Lehmann's bounds on two ¹A₁ levels of LiHeH₂⁵⁺ (centred triangle, R = 1.25 bohr)

Two electrons move in the continuum around fixed nuclei: He, H(1) and H(2) form an equilateral triangle, at a distance R from Li at its centre, where R = 1.25. In atomic units Ĥ = h₁ + h₂ + 1/r₁₂, with h = −∇²/2 − 3/r_Li − 2/r_He − 1/r_H(1) − 1/r_H(2). Energies omit the nuclear repulsion, 2·3/1.25 + 6/1.25 + 1/2.165 + 2·2/2.165 ≈ 11.909. The point group is C2v, with Li at (0, 0, −0.18), He at (0, 0, 1.07), H(1) at (0, 1.08, −0.80) and H(2) at (0, −1.08, −0.80). In the sector ¹A₁ (totally symmetric), the levels are E₀ ≤ E₁ ≤ …, with each multiplet counted once. Enclose the lowest few together.

Energy bounds are rounded outwards (lower ones and ρ down, upper ones up), and certified gaps are rounded up. The height above E₀ and its percentage come from the printed bounds.

The states of h below −1.12 are counted by the eigenvalues above 1 of its Birman–Schwinger kernel. Expanding that in 2024 Sturmians, with a bound on the rest, shows that eigenvalue number 31 is at most 0.973, so there are only 30: 13×a₁ + 7×b₂ + 7×b₁ + 3×a₂. Gaussian orbitals |i⟩ approximate those, and 4×a₁ + 2×b₂ + 2×b₁ + a₂ more allow for correlation. Bounds on their residuals prove h ≥ Σ eᵢ|i⟩⟨i| − 1.12(1 − P), where P projects on all 39. These are the main ones used below, with their radius about the centre of charge, their mean inverse distance from each kind of centre (which shows where they sit) and their e:

orbital | √⟨r²⟩ | ⟨1/r_Li⟩ | ⟨1/r_He⟩ | ⟨1/r_H(1)⟩ | e
1a₁ | 0.599 | 2.97 | 0.86 | 0.79 | −7.737
2a₁ | 1.19 | 1.01 | 2.09 | 0.53 | −5.069
3a₁ | 1.54 | 1.07 | 0.54 | 0.93 | −3.650
4a₁ | 1.6 | 0.80 | 0.84 | 0.61 | −2.768
5a₁ | 2.0 | 0.60 | 0.58 | 0.57 | −2.350
6a₁ | 2.3 | 0.60 | 0.68 | 0.43 | −2.277

Without repulsion a configuration has its bare energy, the sum of its e. A state with an electron outside P is only known to lie above −7.737 − 1.12 = −8.857, a ceiling on every bound from these orbitals. Bazley's projection restores part of the repulsion: by Cauchy–Schwarz, 1/r₁₂ is at least the operator that is (Q r₁₂ Q)⁻¹ on a set Q of configurations and 0 elsewhere, so that replacement lowers every level.

Alone in Q, a configuration is lifted by 1/⟨r₁₂⟩, which is less than its true ⟨1/r₁₂⟩, while the others stay at their bare energies. The lowest few are:

sector | configuration | bare | ⟨r₁₂⟩ | bare + 1/⟨r₁₂⟩ | ⟨1/r₁₂⟩
¹A₁ | (1a₁)² | −7.737 − 7.737 = −15.474 | 0.7399 | −14.12 | 1.85
¹A₁ | 1a₁ 2a₁ | −7.737 − 5.069 = −12.806 | 1.236 | −12.00 | 1.06
¹A₁ | 1a₁ 3a₁ | −7.737 − 3.650 = −11.387 | 1.452 | −10.70 | 0.988
¹A₁ | 1a₁ 4a₁ | −7.737 − 2.768 = −10.505 | 1.609 | −9.88 | 0.799
¹A₁ | (2a₁)² | −5.069 − 5.069 = −10.138 | 1.088 | −9.22 | 1.31
¹A₁ | 1a₁ 5a₁ | −7.737 − 2.350 = −10.087 | 1.993 | −9.59 | 0.607
¹A₁ | 1a₁ 6a₁ | −7.737 − 2.277 = −10.014 | 2.254 | −9.57 | 0.595

That projection supplies a ρ ≤ Eₙ. Take the lowest n Ritz functions ψ of K correlated Gaussians, with upper bounds λ and residuals r = (Ĥ − λ)ψ. If their matrix of (Ĥ − x)(Ĥ − ρ) has k negative eigenvalues, then at least k levels lie between x and ρ, so Eₙ₋ₖ > x. That is Lehmann's bound. Even with half its kinetic energy, h is certified to stay above −13.2. So with T the electrons' kinetic energy and any s > 0, Ĥ + c ≥ (T + s)/2 for c = 26.4 + s/2. Dividing the product by Ĥ + c gives a weighted bound, in which (ρ + c)μ takes the place of ‖r‖² when x is near λ, for a certified μ ≥ 2⟨r|(T + s)⁻¹|r⟩. For comparison, "one by one" estimates the gap from applying that to single functions from the top down, each taking as its ρ the better of the result for the level above and Bazley's bound on it.

¹A₁ has 17·18/2 (a₁⊗a₁) + 9·10/2 (b₂⊗b₂) + 9·10/2 (b₁⊗b₁) + 4·5/2 (a₂⊗a₂) = 253 configurations. With Q made from the lowest orbitals:

orbitals | size of Q | E₀ ≥ | E₁ ≥ | E₂ ≥
1 | 1 | −14.123 | −12.806 | −11.387
2 | 3 | −14.097 | −11.954 | −11.387
3 | 4 | −14.092 | −11.954 | −11.387
4 | 7 | −14.043 | −11.951 | −10.640
6 | 12 | −14.036 | −11.943 | −10.637
9 | 21 | −14.035 | −11.934 | −10.635
13 | 34 | −14.026 | −11.913 | −10.633
30 | 153 | −14.005 | −11.900 | −10.593
34 | 198 | −13.992 | −11.886 | −10.590
39 | 253 | −13.908 | −11.845 | −10.524

Take n = 2, ρ = −10.524, s = 5 and c = 28.9. In brackets is each Ritz value's gap to its weighted lower bound, with both rounded outwards:

K | λ₀ | λ₁ | seconds
8 | −13.697 (0.962) | −11.649 (2.831) | 0.2
16 | −13.751 (0.253) | −11.748 (0.970) | 0.5
32 | −13.766 (0.055) | −11.776 (0.199) | 1.4
64 | −13.7696 (0.0084) | −11.781 (0.031) | 4.6
128 | −13.77020 (0.00086) | −11.7822 (0.0037) | 14
256 | −13.77025 (0.00012) | −11.78237 (0.00048) | 53

At K = 256, the certified gaps compare with the estimates from the matrix's diagonal alone:

level | ‖r‖²/(ρ − λ) | unweighted gap | μ(ρ + c)/(ρ − λ) | weighted gap | one by one
E₀ | 0.513/3.24625 ≈ 0.16 | 0.16 | 2.00×10⁻⁵·18.376/3.24625 ≈ 0.00011 | 0.00012 | 0.00017
E₁ | 0.692/1.25837 ≈ 0.55 | 0.56 | 3.23×10⁻⁵·18.376/1.25837 ≈ 0.00047 | 0.00048 | 0.00047

level | leading configurations (uncertified) | best enclosure | height above E₀
E₀ | (1a₁)² 96% | [−13.77037, −13.77025] | —
E₁ | 1a₁ 2a₁ 96% | [−11.78285, −11.78237] | [1.98740, 1.98800] (±0.015%)